Weighted clusters for the spin-1 bilinear-biquadratic model on the frustrated bilayer honeycomb lattice, J = (1, 1, 1), b = 1.5

Spins 1 sit on the infinite frustrated bilayer honeycomb lattice. Its 2D cell has four sites (A1 to A4), and A4(−1,0) is A4 shifted by (−1,0) cells. Each cell's 14 bonds form three symmetry classes:
class 1, J₁ = 1: A1–A4, A1–A4(−1,0), A1–A4(0,−1), A2–A3, A2–A3(1,0), A2–A3(0,1) (in a layer, making separate nets)
class 2, J₂ = 1: A1–A3, A2–A4 (rungs, making dimers)
class 3, J₃ = 1: A1–A2, A1–A2(−1,0), A1–A2(0,−1), A3–A4, A3–A4(−1,0), A3–A4(0,−1) (diagonals between the layers, making separate nets)
H = Σ J [Sᵢ·Sⱼ + b (Sᵢ·Sⱼ)²] counts each bond once, with b = 1.5 and ħ = 1. Bound the ground-state energy per site, e.

Bounds are rounded outwards (lower ones down, upper ones up), and a tiny safety margin can shift even round values. Gaps and percentages come from the printed numbers.

Let c₁, c₂, c₃ be the means of ⟨S·S⟩ over each class and q₁, q₂, q₃ those of ⟨(S·S)²⟩ over each class. Then e = 1.5 c₁ + 0.5 c₂ + 1.5 c₃ + 2.25 q₁ + 0.75 q₂ + 2.25 q₃. One bond has S·S = −2, −1, 1 at total spin 0, 1, 2, with levels 4, 0.5, 2.5. Term by term, e ≥ (7/2) × 0.5 = 1.7500.

Any state bounds e from above. These repeat a unit along the given cell vectors, perhaps with commuting or disjoint gates on top, so that interval arithmetic can evaluate them on the infinite lattice.
optimized unit | repeated by | e ≤
four unentangled spins | (1,0) (0,1) | 5.625 + 10⁻⁶
two 10-site clusters | (2,−5) (1,0) | 5.1989
two 10-site clusters joined by five 3-site and one 2-site gate | (2,−3) (1,1) | 5.1433

For Anderson's cluster bound, spread one cell's total couplings, 6 for c₁, 2 for c₂, 6 for c₃, 9 for q₁, 3 for q₂ and 9 for q₃, over the matching terms in a cluster, to make an operator W. Averaged over its symmetry copies, ⟨W⟩ = 4e in the ground state, so e ≥ λ/4 for its lowest eigenvalue λ. The weights can be tuned, and other terms added with weights that cancel over equivalent places, since neither changes that average. These are six of 29 clusters tried with tuned weights, each the best trade-off of bound and simplicity in its size range, except IV, picked as a weaker contrast:
I, a tetrahedron: A1, A2, A3, A4
II, A1 with four of its seven neighbours: A1, A3, A4, A4(−1,0), A4(0,−1)
III, A1 with six of its seven neighbours: A1, A4, A3, A4(−1,0), A4(0,−1), A2(−1,0), A2(0,−1)
IV, A1 with six of its seven neighbours: A1, A4, A4(−1,0), A4(0,−1), A2, A2(−1,0), A2(0,−1)
V, a class-2 bond with its six neighbours: A1, A3, A2, A4, A2(−1,0), A2(0,−1), A4(−1,0), A4(0,−1)
VI, a tetrahedron with six of its eight neighbours: A1, A2, A3, A4, A1(1,0), A1(0,1), A3(1,0), A3(0,1), A2(−1,0), A2(0,−1)

The table has certified lower bounds on e, with the number of free weights in brackets. The gap is from a row's best bound to the best trial state's energy, relative to 1.8567, that state's depth below the infinite-temperature energy 7.
cluster | sites | bonds by class | equal weights | tuned weights | added pair terms | added four-site terms | gap | seconds
I | 4 | 2+2+2 | 3.9805 | none free | none free | none free | 63% | <0.1
II | 5 | 3+1+3 | 3.7499 | none free | none free | none free | 75% | <0.1
III | 7 | 5+3+5 | 4.0967 | 4.5633 (10) | 4.5843 (16) | 4.6412 (45) | 27% | 0.9
IV | 7 | 3+3+3 | 3.7499 | none free | 3.7499 (2) | 3.7499 (4) | 75% | 0.1
V | 8 | 6+4+6 | 4.2133 | 4.7204 (2) | none free | none free | 23% | 0.6
VI | 10 | 8+4+8 | 4.2583 | 4.7494 (20) | 4.7934 (36) | not run | 19% | 47
On VI, tuned weights close 55% of the gap from 4.2583 and added pair terms 5.0%. The 4 sites of I beat the 7 of IV by 0.2306.

Number the sites of V from 1 to 8. Each row's terms share its weight evenly.
for | terms | equal weight | mean in a ground state of that W | tuned weight
c₁ | 1–4, 1–7, 1–8, 2–3, 2–5, 2–6 | 6 | −0.396 | 6
c₂ | 1–2 | 0.5 | 0.258 | 1.6
c₂ | 3–4, 5–7, 6–8 | 1.5 | −1.000 | 0.4
c₃ | 1–3, 1–5, 1–6, 2–4, 2–7, 2–8 | 6 | −0.396 | 6
q₁ | 1–4, 1–7, 1–8, 2–3, 2–5, 2–6 | 9 | 1.079 | 9
q₂ | 1–2 | 0.75 | 1.742 | 1.63
q₂ | 3–4, 5–7, 6–8 | 2.25 | 1.000 | 1.37
q₃ | 1–3, 1–5, 1–6, 2–4, 2–7, 2–8 | 9 | 1.079 | 9
Equal weights let c₂ be −1.000 on 3–4 but 0.258 on the equivalent 1–2. Tuning gives these two terms the weights 0.13 and 1.6, and both means become −0.401 in a mixture of the tuned W's lowest states. For total Sᶻ = 0, 1, 2, 3, 4, W's lowest levels are 18.8800, 18.8800, 19.1202, 19.1202, 19.4803, and no other sector goes below the least of them. With these rounded weights, interval Cholesky factorization proves W ≥ 18.8800, so e ≥ 4.7200. The table's 4.7204 comes from a separate certificate, with the weights tuned to seven decimals.

The best lower bound is the table's entry for VI with added pair terms, whose certificate isn't printed. So 4.7934 ≤ e ≤ 5.1433, which is 0.4817 to 0.8316 below the unentangled state's 5.625. Diagonalizing 12 sites with periods (1,1) (1,−2) gives an uncertified 4.9507.
uncertified mean | optimum of cluster VI | best trial state | difference × coefficient in e
c₁ | −0.2928 | −0.1486 | 0.2163
c₂ | −0.3379 | −0.3959 | −0.0290
c₃ | −0.2928 | −0.1426 | 0.2253
q₁ | 1.0674 | 1.0514 | −0.0360
q₂ | 1.3832 | 1.3932 | 0.0075
q₃ | 1.0675 | 1.0522 | −0.0344
The last column adds up to 0.3497, which differs from cluster VI's gap of 0.3499 owing to rounding.

Retuning cluster V, without added terms, at other values of b gives these bounds, beside some of its uncertified means:
b | e ≥ | q₁ | q₂ | q₃
0 | −3.0001 | 2.18 | 1.00 | 2.18
0.5 | 0.4354 | 2.02 | 1.06 | 2.02
1 | 2.7499 | 1.19 | 1.25 | 1.19
2 | 6.6311 | 1.03 | 1.41 | 1.03
2.5 | 8.5292 | 1.03 | 1.41 | 1.03
3.5 | 12.3087 | 1.02 | 1.40 | 1.02
Used as a trial state at another b, the original ground state has energy e + (1.5 q₁ + 0.5 q₂ + 1.5 q₃)(b − 1.5), which can't be below that row's bound. Since e ≤ 5.1433, b = 3.5 gives 1.5 q₁ + 0.5 q₂ + 1.5 q₃ ≥ (12.3087 − 5.1433)/2 ≥ 3.582 and b = 0.5 gives 1.5 q₁ + 0.5 q₂ + 1.5 q₃ ≤ (0.4354 − 5.1433)/(−1) ≤ 4.708.